Moment hierarchy for the spin-1/2 Heisenberg model on the J₁–J₂ diamond lattice, J = (1, 0.4)

Spins 1/2 sit on the infinite J₁–J₂ diamond lattice. Its 3D cell has two sites (A1, A2), and A2(1,0,0) is A2 shifted by (1,0,0) cells. Each cell's 16 bonds form two symmetry classes:
class 1, J₁ = 1: A1–A2, A1–A2(1,0,0), A1–A2(0,1,0), A1–A2(0,0,−1) (first neighbours, making a connected net)
class 2, J₂ = 0.4: A1–A1(1,0,0), A1–A1(0,1,0), A1–A1(0,0,1), A1–A1(1,−1,0), A1–A1(1,0,1), A1–A1(0,1,1), A2–A2(1,0,0), A2–A2(0,1,0), A2–A2(0,0,1), A2–A2(1,−1,0), A2–A2(1,0,1), A2–A2(0,1,1) (second neighbours, making separate nets)
H = Σ J Sᵢ·Sⱼ counts each bond once, with ħ = 1. Bound the ground-state energy per site, e.

Bounds and proved ranges are rounded outwards (lower ends down, upper ends up). Gaps and percentages come from the printed numbers.

Let c₁, c₂ be the means of ⟨S·S⟩ over each class. Then e = 2c₁ + 2.4 c₂. Adding angular momenta shows 2c₁ + c₂ ≥ −3/4 on a triangle (A1, A2, A1(0,0,1)) and 4c₁ + 6c₂ ≥ −3/2 on a 5-site simplex (A1, A2, A1(−1,0,0), A1(0,−1,0), A1(0,0,1)). Multiplying by 0.3 and 0.35 and summing gives e ≥ −0.7500.

Any state bounds e from above. These repeat a unit along the given cell vectors, perhaps with commuting or disjoint gates on top, so that interval arithmetic can evaluate them on the infinite lattice.
optimized unit | repeated by | e ≤
18 unentangled spins | (2,−1,0) (1,2,1) (1,0,2) | −0.2780
eight spins with 64 commuting gates exp(−iθSᶻSᶻ), one a bond, in local axes | (1,0,0) (1,−2,0) (0,1,2) | −0.4062
one 14-site cluster | (2,−1,0) (1,0,2) (0,2,1) | −0.4075
one 16-site cluster joined by four 4-site gates | (2,0,0) (1,0,2) (1,−2,0) | −0.4310

The matrix ⟨P†Q⟩ over any list of operators is positive semidefinite in every state. A ground state averaged over symmetries keeps its energy, so entries can be equated under translations and 48 point operations, and many vanish or coincide by spin symmetries and time reversal. Optimizing over the remaining entries, or moments, is a semidefinite program, whose dual certificate is verified in interval arithmetic. The list is centred on A1, with 1 included, and reach is the sum of an operator's sites' distances from the centre, in bonds. For example, with A1, A2, A1(1,0,0) as sites 0 to 2, the matrix's real part, summed over components, includes
P \ Q | S₀ | S₁ | S₂ | iS₀×S₁ | iS₀×S₂
S₀ | 3/4 | c₁ | c₂ | −c₁ | −c₂
S₁ | c₁ | 3/4 | ⟨S₁·S₂⟩ | c₁ | 0
S₂ | c₂ | ⟨S₁·S₂⟩ | 3/4 | 0 | c₂
iS₀×S₁ | −c₁ | c₁ | 0 | 3/8 − (1/2)c₁ | (1/2)⟨S₁·S₂⟩
iS₀×S₂ | −c₂ | 0 | c₂ | (1/2)⟨S₁·S₂⟩ | 3/8 − (1/2)c₂

rung | operators added (how many) | moments | e ≥ | relative gap to −0.4310 | uncertified c₁, c₂ | seconds
1 | Sᵢ to reach 1 (17) | 7 | −0.8344 | 94% | −0.234, −0.152 | <0.1
2 | Sᵢ·Sⱼ on bonds to reach 2 (58) | 61 | −0.6934 | 61% | −0.219, −0.107 | <0.1
3 | Sᵢ×Sⱼ on bonds to reach 2 (58) | 141 | −0.6166 | 43% | −0.175, −0.111 | <0.1
4 | rank-2 SᵢSⱼ on bonds to reach 2 (58) | 141 | −0.6166 | 43% | −0.176, −0.111 | 0.1
5 | products of spins two steps apart to reach 2 (432) | 1015 | −0.5606 | 30% | −0.234, −0.038 | 3
6 | Sᵢ to reach 3 (239); Sᵢ·Sⱼ on bonds to reach 3 (214); rank-2 SᵢSⱼ on bonds to reach 3 (214) | 2564 | −0.5466 | 27% | −0.228, −0.038 | 26
Rank 2 is the symmetric traceless part of the tensor product, and pairs two steps apart get all three products. The levels of a 5-site simplex require 4c₁ + 6c₂ ≥ −1.5, but rungs 1 and 2 have −1.848 and −1.518. Rung 3 has −1.366.

Starting from rung 5's −0.5606, each group of operators is either dropped or extended by one shell, and the extensions' gains were used to choose rung 6:
operators | e ≥ if dropped | next reach (how many) | moments | e ≥ if extended
Sᵢ | −0.5606 | 2 (83) | 1015 | −0.5575
Sᵢ·Sⱼ on bonds | −0.5631 | 3 (214) | 1527 | −0.5606
Sᵢ×Sⱼ on bonds | −0.5606 | 3 (214) | 2018 | −0.5606
rank-2 SᵢSⱼ on bonds | −0.5618 | 3 (214) | 2514 | −0.5606
products of spins two steps apart | −0.6166 | not run | – | –
Dropping products of spins two steps apart costs most, 0.056 or 43% of that rung's gap. Of the extensions that were run, that of Sᵢ gains most, 0.0031 or 2.4% of that rung's gap. Adding Sᵢ·Sⱼ on bonds gained 0.141 at first, but only 0.0025 of that is lost by dropping them now.

Rung 6 raises the −0.7500 worked out above to −0.5466, with a separate certificate that isn't printed. So −0.5466 ≤ e ≤ −0.4310, which is 0.1530 to 0.2686 below the unentangled state's −0.2780. Minimizing and maximizing a mean under rung 5 and e ≤ −0.4310 bounds it too.
symmetry-averaged mean | rung 6, uncertified | best trial state | proved range
c₁ | −0.228 | −0.212 | −0.323 to −0.052
c₂ | −0.038 | −0.003 | −0.137 to 0.089
S·S on A1–A2(1,1,0) (2 steps) | 0.057 | not run | −0.066 to 0.137
S·S on A1–A1(1,1,1) (2 steps) | −0.005 | not run | −0.280 to 0.225
S·S on A1–A2(1,1,−1) (3 steps) | −0.007 | not run | ≥ −0.649
S·S on A1–A2(1,−1,1) (3 steps) | −0.048 | not run | ≥ −0.312

At other values of the spin S, rung 5 and a state with commuting gates, its repeating unit and angles chosen afresh for each row, give these bounds, beside the rung's uncertified means, all divided by S²:
S | e/S² ≥ | e/S² ≤ | relative gap | c₁ | c₂ | S·S on A1–A2(1,1,0)
1 | −1.7064 | −1.3569 | 26% | −0.62 | −0.19 | 0.27
3/2 | −1.5168 | −1.2716 | 19% | −0.51 | −0.20 | 0.26
2 | −1.4208 | −1.2297 | 16% | −0.46 | −0.21 | 0.25
3 | −1.3231 | −1.1883 | 11% | −0.41 | −0.21 | 0.25
The row for S = 5/2 is left out, as the solver stopped short there.